A moment hierarchy for spins 3/2 on a polyhedron of 12 quadrilaterals and 6 hexagons

All 26 sites have spin s = 3/2. H = Σ J Sᵢ·Sⱼ over 42 bonds:
J = 1 on the path 1–2–…–26, 1–16, 1–22, 2–25, 3–14, 4–7, 5–10, 5–26, 6–9, 7–12, 8–11, 11–26, 13–24, 15–18, 16–21, 17–20, 18–23, 19–22
It has 4.5×10¹⁵ states and 12 site symmetries. Enclose its ground-state energy E₀.

Bounds are rounded outwards (lower ones down, upper ones up). Gaps and percentages come from the printed bounds.

Luttinger–Tisza. As a matrix, J + diag(μ) ⪰ 0 for μ = 3 on {1,2,3,4,6,8,9,10,12,13,14,15,17,19,20,21,23,24,25,26} and 4 on {5,7,11,16,18,22}. Then H + ½Σ μSᵢ² is a sum of squares, and E₀ ≥ −½Σ μ s(s+1) = −½(20×3×3.75 + 6×4×3.75) ≥ −157.50. With s² instead, unentangled states have ⟨H⟩ ≥ −94.50.

Or split H into solvable pieces and their symmetry images, and add up the minima. S(A) sums the spins on the sites A:
  0.5 S₅·S(4,6,10,26) ≥ −0.5×(3/2)×(6 + 1) = −5.25 [6 images]
  0.5 S₁·S(2,16,22) ≥ −0.5×(3/2)×(9/2 + 1) = −4.125 [6 images]
  0.5 S₂·S(1,3,25) ≥ −0.5×(3/2)×(9/2 + 1) = −4.125 [6 images]
  0.5 S₆·S(5,7,9) ≥ −0.5×(3/2)×(9/2 + 1) = −4.125 [6 images]
  0.5 S₉·S(6,8,10) ≥ −0.5×(3/2)×(9/2 + 1) = −4.125; likewise S₂₀·S(17,19,21)
Pairs in several pieces get their full J: 2×0.5 = 1 on 1–2, 1–16, 2–3, 5–6, 6–9 (and pairs equivalent by symmetry). So E₀ ≥ −6×5.25 − 6×4.125 − 6×4.125 − 6×4.125 − 2×4.125 = −114. Luttinger–Tisza's optimum would make 0.5 S₅·S(4,6,10,26) ≈ −7.5, below its minimum.

Matrix-product states of spin 0 keeping 10, 30, 100 and 300 multiplets (30 s) certify E₀ ≤ −107.71, −108.37, −108.40 and −108.40. From below, minimize ⟨H⟩ over moments that obey ⟨O†O⟩ ≥ 0 for O in a growing span of operators, and two commutator conditions that any ground state meets. Quadratics are Sᵢ·Sⱼ, Sᵢ×Sⱼ and the symmetric traceless tensors SᵢᵃSⱼᵇ (also with i = j). Gaps are relative to the best trial energy, −108.40:
  the identity and the 26 spins, which is Luttinger–Tisza with the best μ (45 moments, <0.1 s): E₀ ≥ −157.50, gap 45%
  + quadratics on the 42 bonds (413 moments, 0.3 s): E₀ ≥ −110.23, gap 1.7%
  + quadratics on 114 pairs within distance 2 (1724 moments, 5 s): E₀ ≥ −109.13, gap 0.67%
  + ⟨[H, Sᵢ·Sⱼ×Sₖ]⟩ = 0 on connected sites (1724 moments, 5 s): no gain at this precision
  + ⟨[O†, [H, O]]⟩ ≥ 0 on bonds (1724 moments, 4 s): no gain at this precision
So −4.198 ≤ E₀/26 ≤ −4.169. Entanglement gains at least −94.5 + 108.4 = 13.9, and the enclosure's width, 0.73, is 5.3% of that.

The quadratics gain 48.37 in reaching −109.13. That bound falls to −113.30 (9% of the gain lost) without Sᵢ·Sⱼ, falls to −137.32 (58% of the gain lost) without Sᵢ×Sⱼ and barely changes without the tensors.

Uncertified mean ⟨Sᵢ·Sⱼ⟩ in the last relaxation (trial state in brackets), for 84 of the 325 pairs:
  distance 1: −2.71 (−2.64) on 6 pairs like 1–2, −2.52 (−2.52) on 12 pairs like 1–16, −2.58 (−2.57) on 6 pairs like 2–3, −2.58 (−2.57) on 12 pairs like 5–6, −2.69 (−2.68) on 6 pairs like 6–9
  distance 2: 2.02 (2.01) on 12 pairs like 1–3, 2.05 (2.06) on 6 pairs like 1–15
  distance 3: −2.00 (−1.94) on 6 pairs like 1–4
  distance 4: 1.87 (1.77) on 6 pairs like 1–5
  distance 5: −1.88 (−1.82) on 12 pairs like 1–6
The pieces' gap of 5.2% arises as the trial state's unrounded correlations give 0.5 S₅·S(4,6,10,26) ≈ −5.09 against −5.25, 0.5 S₁·S(2,16,22) ≈ −3.84 against −4.125, 0.5 S₂·S(1,3,25) ≈ −3.89 against −4.125, 0.5 S₆·S(5,7,9) ≈ −3.91 against −4.125 and 0.5 S₉·S(6,8,10) ≈ −4.02 against −4.125.

With ⟨H⟩ at most the trial energy, quadratics and commutators certify that in any ground state ⟨Sᵢ·Sⱼ⟩, averaged over the 12 pairs like 1–16, is in [−2.61, −2.39], below the unentangled limit −2.25. Likewise S(S+1) ≤ 9.8, so the total spin is at most 2. As no loop is frustrated, Lieb–Mattis does better, and gives exactly 0.